Quantum bond vibrations in a C₂₀H₁₄ skeleton with two five-membered rings and two six-membered rings

In a Su–Schrieffer–Heeger model without Coulomb terms, 20 π electrons in all, each of spin ½, move on 20 carbon atoms, bonded along 1–2–3–4–5–1, 2–9–8–7–6–3, 6–10–11–12–13–14–10, 13–15–16–17–18–19–20–15. The one-electron matrix h has −t on each of the 23 bonds, and each t is the coordinate of its own untruncated oscillator, with the potential (t − 1)²/κ and the quantum ω. In units of an unstrained bond's hopping, κ = 0.6 and ω = 0.2. Enclose the ground energy E, counted from the free oscillators' zero-point energy.

Bounds are rounded outwards (lower ones down, upper ones up), and both terms of a bond's energy are rounded so as to lower it. The tables' gaps come from the printed numbers.

At t = 1, det(x + h) = (x − 1)(x + 1)(x² + x − 1)(x¹⁶ − x¹⁵ − 20x¹⁴ + 19x¹³ + 160x¹² − 145x¹¹ − 656x¹⁰ + 571x⁹ + 1467x⁸ − 1240x⁷ − 1751x⁶ + 1467x⁵ + 988x⁴ − 869x³ − 161x² + 200x − 28). The occupied Hückel levels are −2.456, −2.259, −1.943, −1.573, −1.373, −1.077, −1.000, −0.740, −0.618, −0.494, which before rounding give −27.068. A Lewis structure that doubles 1–5, 2–9, 3–4, 6–10, 7–8, 11–12, 13–14, 15–20, 16–17, 18–19, at t = 1.6, gives E ≤ −10·2.6 = −26.

At any geometry the electrons' energy is at least −tr|X|, with X = h − μ, and tr|X| ≤ tr(A + XA⁻¹X)/2 for every matrix A > 0. That is quadratic in the t's, so H lies above a set of softened harmonic oscillators. For μ = 0 and a diagonal A, each atom adds −A/2. A bond gains −ct², with c the mean of 1/A on its two atoms, and its ground energy is −c/(1 − κc) + (ω/2)(√(1 − κc) − 1).
A = 2.1, as in McClelland's bound, gives E ≥ −20·1.05 − 23(0.6667 + 0.0155) = −36.6906. Better, take A = 2 on the 14 atoms with two bonds and 2.4 on the six atoms with three bonds:
nine bonds of type 2–2: c = 1/2, 1 − κc = 7/10, energy −0.7143 − 0.0164
ten bonds of type 2–3: c = 11/24, 1 − κc = 29/40, energy −0.6322 − 0.0149
four bonds of type 3–3: c = 5/12, 1 − κc = 3/4, energy −0.5556 − 0.0134
So E ≥ −(14·2 + 6·2.4)/2 − 9·0.7307 − 10·0.6471 − 4·0.569 = −36.5233.

From above, relaxing the bonds to t = 1 + κp, with p the bond order, moves the levels to −3.27, −3.03, −2.66, −2.16, −1.84, −1.47, −1.41, −1.05, −0.92, −0.70, at an elastic cost of 4.995. From the unrounded levels, that determinant gives E ≤ −32.016, and mixing in states with one phonon and one electron–hole pair gives E ≤ −32.154 (40 ms). The unrounded levels' HOMO–LUMO gap goes from 0.301 to 0.550. The tables give upper minus lower bound relative to the upper bound's gain over Hückel, here 5.086. The choice A = |X|, with μ at the Fermi level, makes the inequality exact at one geometry. At the relaxed one its diagonal is 1.64, 2.08, 2.04, 1.62, 1.81, 2.06, 1.77, 1.84, 1.75, 2.00, 1.72, 1.72, 2.01, 1.65, 2.13, 1.80, 1.87, 1.83, 1.87, 1.80. The first two rows are worked above, and the last bound is a separate certificate with a full matrix A.
A | E ≥ | gap
a number | −36.6906 | 89%
by number of bonds | −36.5233 | 86%
|X| with every t ≈ 1.35 | no bound: the oscillators are unstable | undefined
|X| at the relaxed geometry | no bound: the oscillators are unstable | undefined
optimized (30 ms) | −32.748 | 12%

The optimized A leaves frequencies of 0.48 to 0.86 times ω. Against the determinant it loses 0.732, 11% of that in the potential's minimum and 89% in zero-point energy, while the phonon admixture gains 0.138. Uncertified:
bonds | Hückel p | relaxed t | mean t in the lower bound
1–2 | 0.45 | 1.24 | 1.27
1–5 | 0.71 | 1.46 | 1.42
2–3 | 0.50 | 1.28 | 1.28
2–9 | 0.65 | 1.43 | 1.38
3–4 | 0.56 | 1.38 | 1.33
3–6 | 0.52 | 1.29 | 1.30
4–5 | 0.60 | 1.32 | 1.36
6–7 | 0.48 | 1.27 | 1.31
6–10 | 0.54 | 1.36 | 1.29
7–8 | 0.75 | 1.47 | 1.42
8–9 | 0.56 | 1.30 | 1.35
10–11 | 0.48 | 1.26 | 1.27
10–14 | 0.54 | 1.30 | 1.33
11–12 | 0.77 | 1.49 | 1.45
12–13 | 0.48 | 1.25 | 1.28
13–14 | 0.67 | 1.44 | 1.38
13–15 | 0.40 | 1.22 | 1.23
15–16, 15–20 | 0.60 | 1.37 | 1.36
16–17, 19–20 | 0.68 | 1.41 | 1.41
17–18, 18–19 | 0.66 | 1.39 | 1.39

one change | range of relaxed t | E ≥, relaxed A | E ≥, optimized A | E ≤ | gap
ω = 0.03 | as above | unstable | −32.142 | −32.039 | 2.1%
ω = 0.3 | as above | unstable | −33.062 | −32.211 | 17%
ω = 0.5 | as above | unstable | −33.639 | −32.310 | 25%
ω = 1 | as above | unstable | −34.917 | −32.503 | 44%
κ = 0.1 | 1.04 to 1.08 | −28.057 | −28.047 | −27.918 | 15%
κ = 0.2 | 1.08 to 1.16 | −29.035 | −29.006 | −28.766 | 14%
κ = 0.3 | 1.12 to 1.24 | −30.005 | −29.953 | −29.613 | 13%
κ = 1.2 | 1.39 to 2.03 | unstable | −38.257 | −37.282 | 9.5%
κ = 1.5 | 1.45 to 2.33 | unstable | −41.009 | −39.890 | 8.7%